Bounds on the magnetization of the Hubbard model on the sawtooth chain at n = 2/3

Spin-½ electrons move on an infinite one-dimensional lattice with sites A and B in each cell. Each cell's bonds, with the far end's cell offset in brackets, are of two types:
  α (base): A–A(1), with t = 1
  β (teeth): A–B, B–A(1), with t = 1.5
Coordination numbers are 4 for A, and 2 for B.

  H = −Σ_bonds t T_ij + Σ_sites U d_i,

with T_ij = Σ_σ (c†_iσ c_jσ + h.c.), n_i = n_i↑ + n_i↓ and d_i = n_i↑ n_i↓. Here U = 1. There are n = 2/3 electrons per site, or 4/3 per cell. Let m be twice the total Sᶻ per site, and e(m) the lowest energy per site at that m. How large can m be in a ground state, with and without a field term −b m?

Bounds are rounded outwards (lower ones down, upper ones up), the lines' intercepts down and trial values Φ up. Percentages come from the printed numbers, and the percentage of saturation is rounded up.

Lower bounds come from Anderson's argument. In a symmetry-averaged state equivalent terms have equal means, so one cell of H − μ Σ n_i − 2bSᶻ has the same mean as any cluster operator h with the same total coefficient for each type of term. That mean is at least the lowest level of h over all particle numbers. The coefficients are optimized on the sites A0 B0 A1 B1, and then on A0 B0 A1 B1 A2 B2 A3, there with T_ij and S_i·S_j allowed on further pairs (S_i the spin at i), in 2 s a point. Sites are named by position, so B1 is site B of cell 1. Upper bounds are from matrix-product states of bond dimension up to 56. The gap between the two is given relative to the energy 1.8697 that the lowest trial state gains over uncorrelated sites, filled at random so as to minimize just the on-site terms. These have energy 0.

At m = 1/6, with sites numbered from 1 as listed, the coefficients on four sites, at μ = −0.4 and b = 0.6, round to
  h = −T_13 − 0.42 T_12 − 1.27 T_23 − 1.31 T_34 + 0.19 d_1 + 0.81 d_3 + 0.59 d_2 + 0.41 d_4 − 0.27 n_1 + 0.67 n_3 + 0.05 n_2 + 0.35 n_4 − 0.23 Sᶻ_1 − 0.97 Sᶻ_3 − 1.35 Sᶻ_2 + 0.15 Sᶻ_4.
With 0, 1, 2, … electrons the lowest levels are about 0.00, −2.33, −3.764, −3.764, −3.753, −3.51, −2.31, 0.11, 3.60. The proved minimum gives e ≥ [−3.7638 − 0.4 × 4/3 + 0.6 × 1/3]/2 ≥ −2.0486. A separate certificate, not shown, has less rounded coefficients, and its own minimum over all particle numbers gives −2.0483.

At m = 5/9, the coefficients on four sites, at μ = −0.83 and b = 2.92, round to
  h = −T_13 − 1.45 T_12 − 1.5 T_23 − 0.05 T_34 + 0.26 d_1 + 0.74 d_3 + 0.95 d_2 + 0.05 d_4 + 0.45 n_1 + 0.38 n_3 + 0.82 n_2 + 0.01 n_4 − 2.91 Sᶻ_1 − 2.93 Sᶻ_3 − 5.8 Sᶻ_2 − 0.04 Sᶻ_4.
The levels are about 0.00, −4.15, −4.218, −4.220, −4.180, −4.10, −3.75, −0.37, 5.32. The proved minimum gives e ≥ [−4.2197 − 0.83 × 4/3 + 2.92 × 10/9]/2 ≥ −1.0410. A separate certificate with less rounded coefficients gives −1.0408.

The table's other lower bounds, including all those on 7 sites, come from separate certificates that are not shown. Unless stated otherwise, what follows uses the better lower bound in each row. Full polarization is m = 2/3. Each certificate holds at every m, as a line of slope b below e(m).
m | lower bound, 4 sites | lower bound, 7 sites | upper bound | gap | the better bound's line
0 | −2.0793 | −1.9372 | −1.8697 | 3.6% | −1.9372
1/6 | −2.0483 | −1.8589 | −1.8003 | 3.1% | −2.0421 + 1.099m
1/3 | −1.6840 | −1.6421 | −1.6113 | 1.6% | −2.3871 + 2.235m
4/9 | −1.3646 | −1.3501 | −1.3276 | 1.2% | −2.6168 + 2.85m
1/2 | −1.2029 | −1.1916 | −1.1780 | 0.73% | −2.6191 + 2.855m
5/9 | −1.0408 | −1.0327 | −1.0247 | 0.43% | −2.6239 + 2.864m
2/3 | −0.7162 | −0.7143 | −0.7126 | 0.091% | –
At full polarization any large enough b will do, so no line is listed.

Without a field, no line may lie above a trial energy at the ground state's m. Here the state with m = 0 reaches −1.8697, so m ≤ (−1.8697 + 2.0421)/1.099 ≤ 0.16. That is 24% of saturation at most. By convexity and spin reversal e(0) is the minimum, so full polarization costs at least −0.7143 + 1.8697 = 1.1554 and at most −0.7126 + 1.9372 = 1.2246 per site. To beat the state with m = 5/9, saturation needs b ≥ (−0.7143 + 1.0247)/(1/9) ≥ 2.793.

In a field, m minimizes e − bm. A line a + sm and a trial value Φ of e − bm then require a + (s − b)m ≤ Φ.
  At b = 0.6 the state with m = 1/6 reaches −1.9003, so m ≤ (−1.9003 + 2.0421)/(1.099 − 0.6) ≤ 0.29.
  At b = 1.1 the state with m = 1/6 reaches −1.9836, so m ≥ (−1.9836 + 1.9372)/(0 − 1.1) ≥ 0.04 and m ≤ (−1.9836 + 2.3871)/(2.235 − 1.1) ≤ 0.36.
  At b = 1.7 the state with m = 1/3 reaches −2.1779, so m ≥ (−2.1779 + 2.0421)/(1.099 − 1.7) ≥ 0.22 and m ≤ (−2.1779 + 2.6168)/(2.85 − 1.7) ≤ 0.39.
  At b = 2.3 the state with m = 1/3 reaches −2.3779, so m ≥ (−2.3779 + 2.0421)/(1.099 − 2.3) ≥ 0.27 and m ≤ (−2.3779 + 2.6168)/(2.85 − 2.3) ≤ 0.44.

Convexity also brackets the field that holds a given m between chords:
  m = 1/6: b ≥ (−1.8589 + 1.8697)/(1/6) ≥ 0.06 and b ≤ (−1.6113 + 1.8589)/(1/6) ≤ 1.49
  m = 1/3: b ≥ (−1.6421 + 1.8003)/(1/6) ≥ 0.94 and b ≤ (−1.0247 + 1.6421)/(2/9) ≤ 2.78
  m = 4/9: b ≥ (−1.3501 + 1.6113)/(1/9) ≥ 2.35 and b ≤ (−0.7126 + 1.3501)/(2/9) ≤ 2.87
  m = 1/2: b ≥ (−1.1916 + 1.6113)/(1/6) ≥ 2.51 and b ≤ (−0.7126 + 1.1916)/(1/6) ≤ 2.88
  m = 5/9: b ≥ (−1.0327 + 1.3276)/(1/9) ≥ 2.65 and b ≤ (−0.7126 + 1.0327)/(1/9) ≤ 2.89